Frustrating spins 2 on a square pyramid

All 5 sites have spin s = 2. H = Σ J Sᵢ·Sⱼ over 8 bonds:
J = 4 on 1–5, 2–5, 3–5, 4–5
J = −1 on 1–4, 2–3
J = x on 1–2, 3–4
As x rises from 0, bound the first point x* at which the ground state's total spin changes.

Bounds are rounded outwards (lower ones down, upper ones up), and the intercepts and slopes of the states' lines are rounded up. Percentages come from the printed bounds.

Write H = A + xB. For x ≤ 0, Lieb–Mattis applies to the sublattices {1,2,3,4} and {5}, of spins 4×2 = 8 and 2, so S = 6. Let E be the lowest energy with S = 6, and F that of the other 10 sectors. Certified diagonalization (<0.1 s) gives, at x = 0:
S | multiplets | energy ≥ | slope ⟨B⟩ ≤
2 | 65 | −48.001 | −4.999
3 | 70 | −56.001 | −2.499
4 | 64 | −64.001 | 0.501
5 | 51 | −72.001 | 4.001
6 | 35 | −80.001 | 8.001
7 | 20 | −52.001 | 8.001
8 | 10 | −20.001 | 8.001
9 | 4 | 15.999 | 8.001
The 3 sectors left out have energy ≥ −40.001.

Split B into solvable pieces:
  S₁·S₂ ≥ −2×(2 + 1) = −6; likewise S₃·S₄
So B ≥ −2×6 = −12. By Weyl, F ≥ −72.001 − 12x while E's state at x = 0 gives E ≤ −79.999 + 8.001x, so x* ≥ 7.998/20.001 ≥ 0.399.

E and F are concave, so they lie above their chords and below their states' lines ⟨A⟩ + x⟨B⟩. The spin holds while one of E's lines is under F's chords, and has changed once one of F's lines is under E's chords. A coarse scan first finds the spin changed at x = 3, so start there.
x = 3: E ≥ −56.001 with line −79.999 + 8.001x, and F ≥ −64.224 (S = 3) with line −55.63 − 2.864x.
  −79.999 + 8.001x minus F's chord is −7.998 at 0 and 8.228 at 3, so x* ≥ 3×7.998/16.226 ≥ 1.47.
  S = 5's line from x = 0, −71.999 + 4.001x, minus E's chord is 8.002 at 0 and −3.995 at 3, so x* ≤ 3×8.002/11.997 ≤ 2.0011.
x = 1.7: E ≥ −66.401 with line −79.999 + 8.001x, and F ≥ −65.201 (S = 5) with line −71.999 + 4.001x.
  [0, 1.7] is safe: at worst, at 1.7, −66.397 < −65.201.
  −79.999 + 8.001x minus F's chord is −1.1963 at 1.7 and 8.228 at 3, so x* ≥ 1.7 + 1.3×1.1963/9.4243 ≥ 1.86.
x = 2.1: E ≥ −63.201 with line −79.999 + 8.001x, and F ≥ −63.601 (S = 5) with line −71.999 + 4.001x.
  −79.999 + 8.001x minus F's chord is −1.1963 at 1.7 and 0.4041 at 2.1, so x* ≥ 1.7 + 0.4×1.1963/1.6004 ≥ 1.9990.

So 1.9990 ≤ x* ≤ 2.0011. The width is 0.11% of the lower end, and Weyl's bound reached 20% of that end. To first order in x, S = 5 would cross at (−72.001 + 80.001)/(8.001 − 4.001) ≈ 2.00. Classical spins start to cant near 2.00. Further diagonalization finds a ground state with S = 5 at x = 2.01; S = 3 at x = 3; S = 0 at x = 5 and 10.